Ising model on the square bilayer, with J₁, J₁′, J₂, J₃ and h

The infinite square bilayer consists of the integer points (x, y, z) with z = 0 or 1, with metric R² = x² + y² + z². Each site has a spin σ = ±1, and H = Σ J σᵢσⱼ − Σ h σᵢ, counting each pair once, with couplings labelled by symmetry class.

class | R² | example | pairs per site
1 | 1 | (0,0,0) to (1,0,0), Δz = 0 | 2
1′ | 1 | (0,0,0) to (0,0,1), Δz = ±1 | 1/2
2 | 2 | (0,0,0) to (1,0,1), Δz = ±1 | 2
3 | 3 | (0,0,0) to (1,1,1) | 2

Bound the ground-state energy per site, E₀, for (J₁, J₁′, J₂, J₃, h) = (4, −1, 3, 2, 26), (5, 4, 1, −1, 22), (6, 4, 3, 2, 36), (5, 5, −3, −5, 2), (−8, 3, 3, −5, 4) and (3, −3, 2, 3, 1).

With spatial averages M = ⟨σ⟩ and C = ⟨σᵢσⱼ⟩, the energy per site is E = 2J₁C₁ + (1/2)J₁′C₁′ + 2J₂C₂ + 2J₃C₃ − hM. An inequality that holds in every state of a small cluster can be averaged over all the cluster's symmetry images. That makes it a linear constraint on these moments in any configuration, periodic or not. Below, a, b, c, … are the values on a cluster's sites, in order, and brackets give the classes of their pairs. Each step adds a constraint that the last optimum violates, and minimizes E again. The steps were picked from a wider search, with the final certificate known.

For (4, −1, 3, 2, 26), E = −26M + 8C₁ − (1/2)C₁′ + 6C₂ + 4C₃. Term by term, E ≥ −89/2 at the moments (M, C₁, C₁′, C₂, C₃) = (1, −1, 1, −1, −1).
On the pair a (0,0,0), b (1,0,0) [in class 1], L₁ = ⟨(1−a)(1−b)⟩ = 1 − 2M + C₁ ≥ 0. It was −2 at the last optimum; now linear programming gives E ≥ −57/2 at (1, 1, 1, −1, −1).
On (0,0,0), (1,0,1) [in class 2], L₂ = ⟨(1−a)(1−b)⟩ = 1 − 2M + C₂ ≥ 0. It was −2; now E ≥ −37/2 at (0, −1, 1, −1, −1).
On the right triangle a (0,0,0), b (0,1,0), c (1,0,1) [ab in class 1; ac in 2; bc in 3], ⟨(a+b+c)²⟩ = 3 + 2C₁ + 2C₂ + 2C₃ ≥ 1, as the sum is odd, so L₃ = 1 + C₁ + C₂ + C₃ ≥ 0. It was −2; now E ≥ −35/2 at (1/2, 0, 1, 0, −1).
On (0,0,0), (1,1,1) [in class 3], L₄ = ⟨(1−a)(1−b)⟩ = 1 − 2M + C₃ ≥ 0. It was −1; now E ≥ −91/6 at (1/3, −1/3, 1, −1/3, −1/3).
On the rectangle a (0,0,0), b (0,1,0), c (1,0,1), d (1,1,1) [ab, cd in 1; ac, bd in 2; ad, bc in 3], ⟨(a+b+c+d−1)²⟩ = 5 − 8M + 4C₁ + 4C₂ + 4C₃ ≥ 1, so L₅ = 1 − 2M + C₁ + C₂ + C₃ ≥ 0. It was −2/3; now E ≥ −27/2 at (1/2, 0, 1, 0, 0).
The certificate is E + 27/2 = (11/2)L₁ + (7/2)L₂ + (3/2)L₄ + (5/2)L₅ + (1/2)(1 − C₁′), in which no term is negative. From above, a search of periodic cells suggests σ = −1 only at (0,0,0), (0,0,1), with periods (2,0,0), (0,2,0) (8-site cell). Per cell 8 of 16, 0 of 4, 8 of 16 and 8 of 16 pairs are antiparallel, which matches the optimum, so E₀ = −27/2.
Relative to the ordering energy (a uniformly random configuration’s energy minus this one’s), 27/2, the gap went 230%, 111%, 37%, 30%, 12%, 0, and dropping one constraint reopens it to 81% (L₁), 52% (L₂), 22% (L₄) or 12% (L₅). For general couplings the multipliers are (4J₁ − 4J₂ − 4J₃ + h)/4 on L₁, (4J₂ + h − 4J₁ − 4J₃)/4 on L₂, (4J₃ + h − 4J₁ − 4J₂)/4 on L₄, (4J₁ + 4J₂ + 4J₃ − h)/4 on L₅ and −J₁′/2 on (1 − C₁′). Varying h alone, the proof holds for 20 ≤ h ≤ 36. Below 20 the structure is beaten by σ = −1 only where x + y ≡ 0 mod 2 (4-site cell), with moments (0, −1, 1, −1, 1). Above 36 it is beaten by σ = +1 everywhere, with moments (1, 1, 1, 1, 1).

For (5, 4, 1, −1, 22), E = −22M + 10C₁ + 2C₁′ + 2C₂ − 2C₃. With L₁ to L₅, E ≥ −16 at (0, −1, −1, −1, 1).
On (0,0,0), (1,0,0), (0,0,1) [ab in 1; ac in 1′; bc in 2], (a+b+c)² ≥ 1 gives L₆ = 1 + C₁ + C₁′ + C₂ ≥ 0. It was −2; now E ≥ −15 at (1/2, 0, −1, 0, 1).
On (0,0,0), (0,0,1) [in class 1′], L₇ = ⟨(1−a)(1−b)⟩ = 1 − 2M + C₁′ ≥ 0. It was −1; now E ≥ −14 at (1/3, −1/3, −1/3, −1/3, 1).
On the square a (0,0,0), b (1,0,0), c (0,0,1), d (1,0,1) [ab, cd in 1; ac, bd in 1′; ad, bc in 2], ⟨(a+b+c+d−1)²⟩ = 5 − 8M + 4C₁ + 4C₁′ + 4C₂ ≥ 1, so L₈ = 1 − 2M + C₁ + C₁′ + C₂ ≥ 0. It was −2/3; now E ≥ −13 at (1/2, 0, 0, 0, 1).
The certificate is E + 13 = (17/2)L₁ + (1/2)L₂ + (1/2)L₇ + (3/2)L₈ + 2(1 − C₃). Take σ = −1 only at (0,0,0), (1,1,1), with periods (2,0,0), (0,2,0) (8-site cell). Per cell 8 of 16, 2 of 4, 8 of 16 and 0 of 16 pairs are antiparallel, which matches the optimum, so E₀ = −13.
Relative to the ordering energy, 13, the gap went 23%, 15%, 7.7%, 0, and dropping one constraint reopens it to 131% (L₁), 7.7% (L₂), 7.7% (L₇) or 7.7% (L₈). As M = 1/2 − (1/4)L₁ − (1/4)L₂ − (1/4)L₇ + (1/4)L₈, any configuration within ε of E₀ has 1/2 − (1/2)ε ≤ M ≤ 1/2 + (1/6)ε.

For (6, 4, 3, 2, 36), E = −36M + 12C₁ + 2C₁′ + 6C₂ + 4C₃. With L₁ to L₈, E ≥ −18 at (1/2, 0, 0, 0, 0).
The certificate is E + 18 = 9L₁ + 3L₂ + L₄ + 3L₅ + 2L₇. Take σ = −1 only at (0,0,1), with periods (1,1,0), (1,−1,0) (4-site cell). Per cell 4 of 8, 1 of 2, 4 of 8 and 4 of 8 pairs are antiparallel, which matches the optimum, so E₀ = −18.
Relative to the ordering energy, 18, dropping one constraint reopens the gap to 100% (L₁), 33% (L₂), 11% (L₄) or 3.7% (L₅). Dropping just L₇ costs nothing. The simpler choice of σ = +1 everywhere has moments (1, 1, 1, 1, 1), so the certificate's nonzero term is L₅ = 2, and it lies 3·2 = 6 above the lower bound.

For (5, 5, −3, −5, 2), E = −2M + 10C₁ + (5/2)C₁′ − 6C₂ − 10C₃. With L₁ to L₈, E ≥ −57/2 at (0, −1, −1, 1, 1).
On the sites of L₃, (a+b−c)² ≥ 1 gives L₉ = 1 + C₁ − C₂ − C₃ ≥ 0. It was −2; now E ≥ −25/2 at (0, 0, −1, 0, 1).
The certificate is E + 25/2 = (3/2)L₆ + (1/2)L₇ + (1/2)L₈ + 8L₉ + 2(1 − C₃). Take σ = −1 only where y + z ≡ 0 mod 2 (4-site cell). Per cell 4 of 8, 2 of 2, 4 of 8 and 0 of 8 pairs are antiparallel, which matches the optimum, so E₀ = −25/2.
Relative to the ordering energy, 25/2, the gap went 128%, 0, and dropping one constraint reopens it to 16% (L₆), 2.7% (L₈) or 128% (L₉). Dropping just L₇ costs nothing. For general couplings the multipliers are (J₁′ − h)/2 on L₆, (J₁′ − 2J₁ − 2J₂)/2 on L₇, (2J₁ − J₁′ + 2J₂ + h)/2 on L₈, J₁ − J₂ on L₉ and J₂ − J₁ − 2J₃ on (1 − C₃). Varying h alone, the proof holds for 1 ≤ h ≤ 5. Above 5 the structure is beaten by σ = −1 only at (0,0,0), (1,1,1), with periods (2,0,0), (0,2,0) (8-site cell), with moments (1/2, 0, 0, 0, 1).

For (−8, 3, 3, −5, 4), E = −4M − 16C₁ + (3/2)C₁′ + 6C₂ − 10C₃. With L₁ to L₉, E ≥ −67/2 at (0, 1, −1, −1, 1).
On the sites of L₃, (a−b+c)² ≥ 1 gives L₁₀ = 1 − C₁ + C₂ − C₃ ≥ 0. It was −2; now E ≥ −45/2 at (1, 1, 1, 1, 1).
The certificate is E + 45/2 = (1/2)L₂ + (3/2)L₇ + (11/2)L₁₀ + (21/2)(1 − C₁) + (9/2)(1 − C₃). Take σ = +1 everywhere. Per cell 0 of 4, 0 of 1, 0 of 4 and 0 of 4 pairs are antiparallel, which matches the optimum, so E₀ = −45/2.
Relative to the ordering energy, 45/2, the gap went 49%, 0, and dropping one constraint reopens it to 13% (L₇) or 49% (L₁₀). Dropping just L₂ costs nothing. As C₂ = 1 + L₁₀ − (1 − C₁) − (1 − C₃), and C₂ ≤ 1 always, any configuration within ε of E₀ has 1 − (2/9)ε ≤ C₂ ≤ 1.

For (3, −3, 2, 3, 1), E = −M + 6C₁ − (3/2)C₁′ + 4C₂ + 6C₃. With L₁ to L₁₀, E ≥ −19/2 at (0, −1, 1, 1, −1).
On the sites of L₆, (a+b−c)² ≥ 1 gives L₁₁ = 1 + C₁ − C₁′ − C₂ ≥ 0. It was −2; now E ≥ −15/2 at (0, 0, 1, 0, −1).
The certificate is E + 15/2 = (9/2)L₃ + (1/2)L₅ + L₁₁ + (1/2)(1 − C₁′) + (1 + C₃). Take σ = −1 only where y ≡ 0 mod 2 (4-site cell). Per cell 4 of 8, 0 of 2, 4 of 8 and 8 of 8 pairs are antiparallel, which matches the optimum, so E₀ = −15/2.
Relative to the ordering energy, 15/2, the gap went 27%, 0, and dropping one constraint reopens it to 120% (L₃) or 27% (L₁₁). Dropping just L₅ costs nothing. The simpler choice of σ = −1 only where z ≡ 1 mod 2 (2-site cell) has moments (0, 1, −1, −1, −1), so the certificate's nonzero terms are L₁₁ = 4 and 1 − C₁′ = 2, and it lies 4 + (1/2)·2 = 5 above the lower bound.

The searches whose results were kept took 0.4 s.